Ising chain, with J₁, J₂, K and h

An infinite chain has spins σ = ±1. The energy is the sum over i of w = J₁σᵢ₋₁σᵢ + J₂σᵢ₋₂σᵢ + Kσᵢ₋₄σᵢ₋₃σᵢ₋₁σᵢ − hσᵢ. Bound the least energy per site, E₀, over all sequences, for (J₁, J₂, K, h) = (3, −2, 2, 4) and (−5, 8, −5, 5).

A sequence is a walk v → v′ on 16 states, the last four symbols, and w(x) is the cost of appending x. For any function u, u(v′) − u(v) telescopes, so E₀ ≥ min [w + u(v′) − u(v)] over all steps. Any cycle's mean cost is an upper bound, and the best u reaches the minimum mean cycle.

For (3, −2, 2, 4), no step is cheaper than appending + to +++−, so E₀ ≥ −3 − 2 − 2 − 4 = −11.

v | w(+) | w(−)
++++ | −1 | 1
+++− | −11 | 11
++−+ | 3 | −3
++−− | −7 | 7
+−++ | −5 | 5
+−+− | −7 | 7
+−−+ | −1 | 1
+−−− | −3 | 3
−+++ | −5 | 5
−++− | −7 | 7
−+−+ | −1 | 1
−+−− | −3 | 3
−−++ | −1 | 1
−−+− | −11 | 11
−−−+ | 3 | −3
−−−− | −7 | 7

Write the state as abde. A linear program finds the best polynomial u of each degree.
Karp's algorithm finds the cycle (++++−+−), which gives E₀ ≤ −31/7. Gaps are relative to the full range of the energy per site, from the minimum to the maximum mean cycle, 80/7.
Degree 1, 4 coefficients: u = −2d gives E₀ ≥ −7, a gap of 23%.
Degree 2, 10 coefficients: u = (5a + 2b + 2d + 14e − 6ab + 3ad − 3bd + 11be − 6de)/7 gives E₀ ≥ −31/7. Then no excess Δ = w + u(v′) − u(v) + 31/7 is negative:

v | u | Δ(+) | Δ(−)
++++ | 22/7 | 24/7 | 0
+++− | −16/7 | 0 | 92/7
++−+ | 30/7 | 36/7 | 0
++−− | −32/7 | 24/7 | 104/7
+−++ | 2 | 0 | 32/7
+−+− | 20/7 | 0 | 36/7
+−−+ | 10/7 | 0 | 20/7
+−−− | −8/7 | 12/7 | 36/7
−+++ | 18/7 | 0 | 32/7
−++− | −20/7 | 32/7 | 68/7
−+−+ | 38/7 | 0 | 20/7
−+−− | −24/7 | 44/7 | 68/7
−−++ | −2 | 8 | 32/7
−−+− | −8/7 | 0 | 92/7
−−−+ | −6/7 | 44/7 | 8/7
−−−− | −24/7 | 0 | 80/7

Δ vanishes along +−+− → −+−+ → +−++ → −+++ → ++++ → +++− → ++−+ → +−+−, which repeats (++++−+−), so E₀ = (3J₂ − J₁ − 5K − 3h)/7 = −31/7. No other cycle ties. A cheapest fault, …(++++−+−) +− (++++−+−)…, pays 20/7 on −+−+ → +−+−. Now vary h ≥ 0 alone. As E₀ is concave, certificates at the crossings and limits (not shown) prove the whole table.

a ground state | E₀ | range
(+−) | −3 | 0 ≤ h ≤ 2/3
(++++−+−) | (−19 − 3h)/7 | 2/3 ≤ h ≤ 10
(+) | 3 − h | h ≥ 10

For (−5, 8, −5, 5), no step is cheaper than appending + to ++−+, so E₀ ≥ −5 − 8 − 5 − 5 = −23.

v | w(+) | w(−)
++++ | −7 | 7
+++− | 13 | −13
++−+ | −23 | 23
++−− | −3 | 3
+−++ | 3 | −3
+−+− | 3 | −3
+−−+ | −13 | 13
+−−− | −13 | 13
−+++ | 3 | −3
−++− | 3 | −3
−+−+ | −13 | 13
−+−− | −13 | 13
−−++ | −7 | 7
−−+− | 13 | −13
−−−+ | −23 | 23
−−−− | −3 | 3

Karp's algorithm finds the cycle (+++−−−), which gives E₀ ≤ −28/3. Gaps are relative to the full range, 403/21.
Degree 1, 4 coefficients: u = 5d/2 gives E₀ ≥ −18, a gap of 45%.
Degree 2, 10 coefficients: u = (15a + 30b + 30d + 45e − 45ab − 22ad − 22ae − 30bd − 59be)/12 gives E₀ ≥ −28/3. Then no excess Δ = w + u(v′) − u(v) + 28/3 is negative:

v | u | Δ(+) | Δ(−)
++++ | −29/6 | 7/3 | 67/3
+++− | 7/6 | 20 | 0
++−+ | −7/6 | 0 | 97/3
++−− | 29/6 | 23/3 | 0
+−++ | 25/2 | 22/3 | 0
+−+− | −7/6 | 52/3 | 10
+−−+ | 37/6 | 0 | 5
+−−− | −15/2 | 0 | 5
−+++ | 15/2 | 0 | 0
−++− | 37/6 | 5 | 5
−+−+ | 23/6 | 5 | 52/3
−+−− | 5/2 | 0 | 37/3
−−++ | 59/6 | 0 | 38/3
−−+− | −67/6 | 112/3 | 10
−−−+ | −23/6 | 0 | 25
−−−− | −149/6 | 82/3 | 37/3

Δ vanishes along +−−− → −−−+ → −−++ → −+++ → +++− → ++−− → +−−−, which repeats (+++−−−), so E₀ = (J₁ − J₂ + 3K)/3 = −28/3. No other cycle ties. A cheapest fault, …(+++−−−) +++−−+++−−− (+++−−−)…, pays 23/3 on ++−− → +−−+. Now vary J₂ alone.

a ground state | E₀ | range
(+) | J₂ − 15 | J₂ ≤ 25/4
(+++−−−) | (−20 − J₂)/3 | 25/4 ≤ J₂ ≤ 55/4
(+++−−) | (−15 − 3J₂)/5 | 55/4 ≤ J₂ ≤ 20
(++−−) | 5 − J₂ | J₂ ≥ 20